The ⁷Q terms of h⁸ with a reversed quadrupole force: a test of Hund's first rule by pair counting

Eight electrons occupy the 22 states of one l = 5 shell, without spin–orbit coupling. With n_λ the number of pairs of orbital angular momentum λ,
H = 100 n₀ − 84 n₁ − 49 n₂ − 72 n₃ − 14 n₄ − 6 n₅ + 49 n₆ + 41 n₇ + 59 n₈ − 18 n₉ − 39 n₁₀,
scaled and rounded from Coulomb repulsion on a sphere's surface, with the monopole part dropped and the quadrupole part reversed. Bound E, the lowest of the ten ⁷Q terms, and compare it with the term that Hund's rules pick.

Bounds are rounded outwards (lower ones down, upper ones up), the certificate's collected terms down, and the distance to Hund's term down. Gaps and percentages come from the printed numbers.

Hund's term ⁹Q occurs once and contains the determinant with m = 5, 4, 3, 2, 1, 0, −1, −2 up. That has n₁ = 15/11, n₃ = 35/11, n₅ = 5, n₇ ≈ 7.52 and n₉ ≈ 10.93, so, from the unrounded numbers, E(⁹Q) ≈ −261.898.

Minimizing ⟨H⟩ over mean n_λ ≥ 0, under conditions that every state obeys, bounds E from below. Of the 28 pairs, spin 3 makes Y = n₁ + n₃ + n₅ + n₇ + n₉ = S(S + 1)/2 + 3·8·6/8 = 24 triplets. L = 12 fixes X = 2 n₁ + 6 n₂ + 12 n₃ + 20 n₄ + 30 n₅ + 42 n₆ + 56 n₇ + 72 n₈ + 90 n₉ + 110 n₁₀ at 156 + 8·6·30 = 1596. So E ≥ −1341.0, at n₁ = 251/22, n₉ = 277/22 and n₁₀ = 4. The squares of the charge and spin multipoles of rank k ≤ 10 can't be negative: G_k = 8 + 2 Σ R_k n_λ ≥ 0 and G′_k = 24 + 2 (Σ_(λ odd) − 3 Σ_(λ even)) R_k n_λ ≥ 0, with the 6j symbol R_k = 11(−1)^λ{5 5 λ; 5 5 k}. With v particles unpaired (the seniority), the quasi-spin Casimir gives n₀ = (8 − v)(16 − v)/44. The levels divide into 1 with v = 6 and 9 with v = 8, so n₀ ≤ 5/11.

Each step imposes the violated condition that raises the bound most. Only the closest runners-up are named, and bounds come from the unrounded minima.
1. G₃ = 8 − (2730 n₀ + 2184 n₁ + 1232 n₂ + 129 n₃ − 805 n₄ − 1260 n₅ − 1036 n₆ − 168 n₇ + 924 n₈ + 1260 n₉ − 900 n₁₀)/1365 is −19.2 there. Imposing G₃ ≥ 0 gives E ≥ −1245.4, at n₃ ≈ 12.33, n₅ ≈ 0.704, n₉ ≈ 10.97 and n₁₀ = 4. In its place, G₁₀ (which was −11) would give −1268.2, G′₃ (which was −14) would give −1297.6 and G′₁ (which was −5.5) would give −1314.2.
2. G₄ = 8 + (234 n₀ + 156 n₁ + 36 n₂ − 69 n₃ − 107 n₄ − 60 n₅ + 36 n₆ + 96 n₇ + 36 n₈ − 108 n₉ + 36 n₁₀)/117 is −8.5 there. Imposing G₄ ≥ 0 gives E ≥ −974.4, at n₁ ≈ 4.087, n₃ ≈ 3.526, n₅ ≈ 6.154, n₉ ≈ 10.232 and n₁₀ = 4. In its place, G₉ (which was −3.8) would give −1131.6, G₆ (which was −3.4) would give −1176.0 and G′₁ (which was −5.5) would give −1185.0.
3. G′₁ = 24 + (90 n₀ − 29 n₁ + 81 n₂ − 24 n₃ + 60 n₄ − 15 n₅ + 27 n₆ − 2 n₇ − 18 n₈ + 15 n₉ − 75 n₁₀)/15 is −5.47 there. Imposing G′₁ ≥ 0 gives E ≥ −902.1, at n₁ ≈ 4.107, n₂ ≈ 0.3942, n₃ ≈ 2.289, n₅ ≈ 7.050, n₉ ≈ 10.553 and n₁₀ ≈ 3.606. In its place, G₁₀ (which was −1.8) would give −932.5.
4. G₁₀ = 8 + (352716 n₀ − 293930 n₁ + 203490 n₂ − 116280 n₃ + 54264 n₄ − 20349 n₅ + 5985 n₆ − 1330 n₇ + 210 n₈ − 21 n₉ + n₁₀)/176358 is −0.71 there. Imposing G₁₀ ≥ 0 gives E ≥ −893.5, at n₁ ≈ 2.62, n₂ ≈ 0.394, n₃ ≈ 5.49, n₅ ≈ 3.90, n₇ ≈ 2.05, n₉ ≈ 9.93 and n₁₀ ≈ 3.61. In its place, G₅ (which was −2.5) would give −898.6.
Now all 20 hold. For a certificate, subtract the conditions with rounded multipliers, collect terms, and give all 28 pairs the lowest coefficient:
H ≥ H − 36.08 G₃ − 34.09 G₄ − 10.75 G′₁ − 11.94 G₁₀ − 70.78 (Y − 24) − 0.762 (X − 1596)
≥ 1999.992 + 15.600 n₀ − 103.346 n₁ − 103.324 n₂ − 103.338 n₃ − 66.016 n₄ − 103.335 n₅ − 40.633 n₆ − 103.341 n₇ + 30.955 n₈ − 103.337 n₉ − 103.349 n₁₀
≥ 1999.992 − 28·103.349 ≥ −893.8. The unrounded certificate, which isn't printed, proves the stronger −893.5.

The best ⁷Q vector in 38 determinants, with n_λ ≈ 0.002, 1.58, 0.54, 3.29, 0.44, 4.40, 0.40, 5.63, 0.78, 9.10, 1.84, gives E ≤ −368.4. Its excess of 525.4 over −893.8 comes from the certificate's terms (multiplier times value in the unrounded state), led by 10.75·14.9 for G′₁ (30%), 134.304·0.776 for n₈ (20%), 34.09·2.82 for G₄ (18%), 36.08·2.27 for G₃ (16%) and 11.94·3.42 for G₁₀ (8%). The linear program (4 ms) leaves a gap of 493% of 106.5, that vector's distance to ⁹Q. For O cubic in the fermion operators, O†O + OO† ≥ 0 has no three-body part. These T1 and T2 conditions (0.1 s) raise the bound to −611.7 (gap 228%).
So −349.9 ≤ E − E(⁹Q) ≤ −106.5, with the lower bound from the run with T1 and T2, whose own certificate isn't printed. The trial state proves that ⁹Q isn't the ground term.

Lower and upper bounds on the lowest term of each of these types, measured from ⁹Q:
term | how many | linear program | + T1, T2 | at most
⁷L | 18 | −691.8 | −438.3 | −169.6
⁷M | 18 | −682.0 | −419.6 | −190.3
⁷N | 15 | −666.8 | −398.9 | −153.9
⁷O | 14 | −650.0 | −376.0 | −134.7
⁷Q | 10 | −631.7 | −349.9 | −106.5
⁷R | 9 | −611.9 | −321.5 | −55.9
⁷T | 6 | −590.6 | −290.9 | −54.3
⁷U | 5 | −565.8 | −258.0 | 2.1
⁷V | 3 | −538.8 | −222.9 | 22.0